Casimir bounds for a Heisenberg magnet on the infinite diamond lattice

Site i has spin sᵢ and spin vector Sᵢ (ħ = 1), for which its name also stands. Letters name the sites of a cell, subscripts give the cell's coordinates, and H is the sum of h over all translations. Enclose the ground-state energy per cell, e₀, for
  (a) h = a₀₀₀·b₀₀₀ + 2a₁₀₀·b₀₀₀ + 2a₀₁₀·b₀₀₀ + 2a₀₀₁·b₀₀₀, with all spins 1
  (b) h = a₀₀₀·b₀₀₀ + a₁₀₀·b₀₀₀ + a₀₁₀·b₀₀₀ + a₀₀₁·b₀₀₀, with all spins 3/2
  (c) h = a₀₀₀·b₀₀₀ + a₁₀₀·b₀₀₀ + a₀₁₀·b₀₀₀ + a₀₀₁·b₀₀₀, with all spins 2
  (d) h = 3a₀₀₀·b₀₀₀ + a₁₀₀·b₀₀₀ + a₀₁₀·b₀₀₀ + a₀₀₁·b₀₀₀, with all spins 5/2

(a) Giving each term its own lowest eigenvalue, e₀ ≥ −14. Larger blocks can do better, and the addition of angular momenta solves some of them. Translates of a term count as the same term.

If the spins of two groups of sites add up to p ≥ q, the scalar product of their spin vectors is at least −q(p + 1). Allowing stars (a site with some of its neighbours), write h as the sum of the left sides in
  a₁₁₁·(b₁₁₀ + b₁₀₁ + b₀₁₁) ≥ −1·4 = −4
  a₁₁₁·(b₁₁₀ + b₁₀₁ + b₀₁₁ + b₁₁₁) ≥ −1·5 = −5
The shared terms add up: 1 + 1 = 2 for a₀₀₁·b₀₀₀, a₀₁₀·b₀₀₀, a₁₀₀·b₀₀₀. So e₀ ≥ −9.

For an upper bound, take the state, repeated in every cell, with
  a₀₀₀ᶻ = −1, b₀₀₀ᶻ = 1
A bond between separate factors of the state gives ⟨Sᵢᶻ⟩⟨Sⱼᶻ⟩. This gives ⟨h⟩ = −1 + 2·(−1) + 2·(−1) + 2·(−1) = −7.

Hence −9 ≤ e₀ ≤ −7, a gap of 29% of the trial energy's depth below the spectrum's mean (at 0).

(b) Term by term, e₀ ≥ −15.

Allowing stars, write h as the sum of the left sides in
  a₁₁₁·(b₁₁₀ + b₁₀₁ + b₀₁₁ + b₁₁₁) ≥ −(3/2)·7 = −21/2
So e₀ ≥ −21/2 = −10.5.

For an upper bound, take the state, repeated in every cell, with
  a₀₀₀ᶻ = −3/2, b₀₀₀ᶻ = 3/2
This gives ⟨h⟩ = (−3/2)·(3/2) + (3/2)·(−3/2) + (3/2)·(−3/2) + (3/2)·(−3/2) = −9.

Hence −10.5 ≤ e₀ ≤ −9, a gap of 17% of the trial energy's depth below the spectrum's mean (at 0).

(c) Term by term, e₀ ≥ −24.

Allowing stars, write h as the sum of the left sides in
  a₁₁₁·(b₁₁₀ + b₁₀₁ + b₀₁₁ + b₁₁₁) ≥ −2·9 = −18
So e₀ ≥ −18.

For an upper bound, take the state, repeated in every cell, with
  a₀₀₀ᶻ = −2, b₀₀₀ᶻ = 2
This gives ⟨h⟩ = (−2)·2 + 2·(−2) + 2·(−2) + 2·(−2) = −16.

Hence −18 ≤ e₀ ≤ −16, a gap of 13% of the trial energy's depth below the spectrum's mean (at 0).

(d) Term by term, e₀ ≥ −105/2.

Allowing stars, write h as the sum of the left sides in
  2a₀₀₀·b₀₀₀ ≥ −2·(5/2)·(7/2) = −35/2
  a₁₁₁·(b₁₁₀ + b₁₀₁ + b₀₁₁ + b₁₁₁) ≥ −(5/2)·11 = −55/2
Here 2 + 1 = 3 for a₀₀₀·b₀₀₀. So e₀ ≥ −45.

For an upper bound, take the state, repeated in every cell, with
  a₀₀₀ᶻ = −5/2, b₀₀₀ᶻ = 5/2
This gives ⟨h⟩ = 3·(−5/2)·(5/2) + (5/2)·(−5/2) + (5/2)·(−5/2) + (5/2)·(−5/2) = −75/2 = −37.5.

Hence −45 ≤ e₀ ≤ −37.5, a gap of 20% of the trial energy's depth below the spectrum's mean (at 0).